Glauber dynamics of a lattice gas on the body-centred cubic lattice

Every site of the body-centred cubic lattice (each site has 8 neighbours) has a particle (●) or none (○). A configuration's weight has a factor 1/2 per bond with both ends occupied and 2/3 per particle. At rate 1 each site is redrawn given the rest. Bound the generator's least nonzero decay rate Δ, for all large periodic systems whose sides are multiples of 6 cells.

All bounds and ranges are rounded outwards (lower limits down, upper ones up). The percentage width comes from the printed bounds.

Dobrushin's bound. A one-site difference between two coupled copies heals at rate 1. It spreads to a neighbour no faster than its influence, the total variation by which it changes that neighbour's law. So Δ ≥ 1 − Σ influence. Throughout, outside neighbours are treated as independent, even if shared or adjacent, which only adds cases. A site's law, as one neighbour (the partner) changes, with one row for each value of its odds:
other neighbours | odds ●:○ without the partner | P(●) if the partner is ●, ○ | influence
●●●●●●● | 1:192 | 1/385, 1/193 | 192/74305
●●●●●●○ | 1:96 | 1/193, 1/97 | 96/18721
●●●●●○○ | 1:48 | 1/97, 1/49 | 48/4753
●●●●○○○ | 1:24 | 1/49, 1/25 | 24/1225
●●●○○○○ | 1:12 | 1/25, 1/13 | 12/325
●●○○○○○ | 1:6 | 1/13, 1/7 | 6/91
●○○○○○○ | 1:3 | 1/7, 1/4 | 3/28
○○○○○○○ | 2:3 | 1/4, 2/5 | 3/20
Here 1 − (8·0.15) is −1/5, so it fails.

Pairs. Minus the generator is a sum H of projectors hₓ = 1 − (conditional average over site x), which commute unless adjacent, so H² ≥ H + Σ{h,h′} over bonds. Also {h,h′} ≥ −c(h + h′), with c the two sites' maximal correlation given the rest. The largest distinct values:
their odds without each other | joint weights | c²
2:3, 2:3 | [[2,6], [6,9]] | 18²/(8·15·8·15) = 9/400
So the largest c equals the largest influence, and this gains nothing on Dobrushin.

The coefficient of h may depend on the other sites, which h leaves alone. An exact check shows {h,h′} + ah + a′h′ ≥ 0 with these a, listed by the site's odds without its partner, for partner ●, ○:
1:192 → −0.09, 2.214; 2:3 → 0.265, 0.103; 1:96 → −0.199, 0.088; 1:48 → 0.108, 0.01; 1:24 → 0.159, 0.017; 1:12 → 0.189, 0.031; 1:6 → 0.223, 0.052; 1:3 → 0.254, 0.08
Over its bonds, a site's a add up, for example, to −8·0.09 = −0.72 amid ●●●●●●●●; 2.214 − 7·0.199 = 0.821 amid ●●●●●●●○; 4·0.017 + 4·0.189 = 0.824 amid ●●●●○○○○; 5·0.031 + 3·0.223 = 0.824 amid ●●●○○○○○; 6·0.052 + 2·0.254 = 0.82 amid ●●○○○○○○; 0.265 + 7·0.08 = 0.825 amid ●○○○○○○○; 8·0.103 = 0.824 amid ○○○○○○○○. The largest possible sum is 0.825, so Δ ≥ 0.175.

Clusters. A semidefinite program shares the products in H² among the bonds and the connected sets of k sites, so that each set's Σb{h,h′} + Σah is ≥ 0 for every boundary. Then Δ ≥ 1 − Σa, summed over the sets that contain a site.
k | shapes | boundary cases | Δ ≥ (each a constant) | Δ ≥ (each a depends on the neighbours) | unknowns in the latter | seconds
2 | 1 | 36 | fails (≈ −0.20) | 0.181 | 16 | 0.04
3 | 1 | 288 | fails (≈ −0.14) | 0.197 | 55 | 0.6
4 | 3 | 2758 | fails (≈ −0.070) | 0.205 | 129 | 46
Without the positive products of non-neighbours, k = 4 gives 0.193.

Upper bound. Δ ≤ ⟨H²⟩/⟨H⟩ for any test function. Take Σεₓuₓ, with u = 1, 0 on ●, ○ and ε alternating in sign. With dₓ = hₓuₓ, the ratio is 1 + 2Σ_bonds Re(ε*ε′)⟨dd′⟩/Σ_sites |ε|²⟨d²⟩. Each average lies between its extremes over all boundary conditions of a surrounding patch:
patch | ⟨d²⟩ | ⟨dd′⟩ | Δ ≤
16 sites (0.1 s) | 0.086 to 0.232 | 0.0071 to 0.0311 | 0.756
20 sites (2 s) | 0.086 to 0.225 | 0.0073 to 0.03 | 0.741
Per cell, the last is 1 + (−8·0.0073)/(0.225). So 0.205 ≤ Δ ≤ 0.741, a width of 72% of the upper bound.